Lowest level of an octomino with free, attractive and repulsive walls

· A · ·
B C D ·
E F G H

In the union of these 8 unit squares, a particle has the energy ∫|∇ψ|² + ∮αψ², so that ∂ψ/∂n + αψ = 0 on the boundary. Here α = 1 along the top of B; α = −1 along the right of D; and α = 0 (free, or Neumann) on every other wall. Bound the lowest eigenvalue λ, in the continuum, and decide its sign. Which shared edges matter most to the lower bound?

Bounds are rounded outwards (lower ones down, upper ones up). Gaps and losses come from the printed numbers.

A constant ψ gives λ ≤ (1×1 − 1×1)/8 = 0. Along a straight run of squares, the energy per unit probability is at least the lowest level of an interval with the same length and end coefficients.

direction | runs | length | α at the ends | level ≥
along x | A | 1 | 0, 0 | 0
along x | BCD | 3 | −1, 0 | −1.010
along x | EFGH | 4 | 0, 0 | 0
along y | ACF | 3 | 0, 0 | 0
along y | BE | 2 | 0, 1 | 0.289
along y | DG | 2 | 0, 0 | 0
along y | H | 1 | 0, 0 | 0

No square's two runs are cheaper than C's, so slicing gives λ ≥ −1.01.

From above, try a piecewise bilinear ψ with these corner values:

 ·  5  4  ·  ·
 2  4  7 20  ·
 4  5  8 11  8
 4  5  7  8  9

Summed over A to H, ∫|∇ψ|² = (28 + 28 + 60 + 580 + 6 + 40 + 52 + 28)/6 = 137 and ∫ψ² = (910 + 520 + 1326 + 5026 + 732 + 1426 + 2626 + 2926)/36 = 1291/3. The integral of ψ² is 247 where α = −1 and 28/3 where α = 1. So λ ≤ −302/1291 ≤ −0.2339.

Hersch's method gives each shared edge its own number p, and adds p∫ψ² over that edge to the energy on one side and −p∫ψ² on the other, which changes nothing in total. Each square then separates into intervals with these Robin coefficients at their ends (α at walls), and λ is at least the lowest square's level. The table gives each interval's two coefficients and its ground state, with rounded constants and coordinates measured within the square, and adds up the exact levels, each rounded down.

square | x ends: ground state | y ends: ground state | level ≥
A | (0, 0): 1 | (−0.34, 0): cosh(0.618(1−y)) | −0.383
B | (0, −0.69): cosh(0.939x) | (−0.18, 1): cos(0.706y + 0.25) | −0.882 + 0.498 = −0.384
C | (0.69, −0.85): cosh(0.887x + 1.0) | (0.1, 0.34): cos(0.642y − 0.15) | −0.787 + 0.411 = −0.376
D | (0.85, −1): cosh(1.02x + 1.2) | (0.86, 0): cos(0.813(1−y)) | −1.050 + 0.661 = −0.389
E | (0, −0.47): cosh(0.744x) | (0, 0.18): cos(0.412y) | −0.554 + 0.169 = −0.385
F | (0.47, −0.51): cosh(0.532x + 1.4) | (0, −0.1): cosh(0.322y) | −0.284 − 0.104 = −0.388
G | (0.51, 0.34): cos(0.887x − 0.52) | (0, −0.86): cosh(1.08y) | 0.787 − 1.173 = −0.386
H | (−0.34, 0): cosh(0.618(1−x)) | (0, 0): 1 | −0.383

Hence λ ≥ −0.389, set by D. Subdividing tightens this. Each row below uses the optimal p on its grid for the lower bound, and Rayleigh–Ritz with piecewise biquadratic functions for the upper one. The best trial state's kinetic energy is 0.570. Graded parts grow as 1:3:5:… from both ends.

parts per side | numbers p | functions | lower | upper | gap/kinetic energy | time
1 | 9 | 47 | −0.386 | −0.308 | 14% | 8 ms
2 equal | 50 | 157 | −0.350 | −0.317 | 5.8% | 10 ms
4 graded | 228 | 569 | −0.3317 | −0.3225 | 1.6% | 20 ms
8 graded | 968 | 2161 | −0.3259 | −0.3234 | 0.44% | 90 ms
16 graded | 3984 | 8417 | −0.32423 | −0.32361 | 0.11% | 0.5 s

The attraction pulls λ below zero, which the bilinear trial state is the first to prove.

The undivided squares give −0.3851 with optimal p. Here one edge at a time is held at p = 0, a plain Neumann cut, and the others are re-optimized.

edge | size of its best p | λ ≥ | loss
D–G | 0.86 | −0.8503 | 0.4652
C–D | 0.85 | −0.5851 | 0.2000
G–H | 0.34 | −0.4521 | 0.0670
F–G | 0.51 | −0.4426 | 0.0575
A–C | 0.34 | −0.4134 | 0.0283
B–C | 0.69 | −0.4076 | 0.0225
E–F | 0.47 | −0.4042 | 0.0191
B–E | 0.18 | −0.3869 | 0.0018
C–F | 0.10 | −0.3861 | 0.0010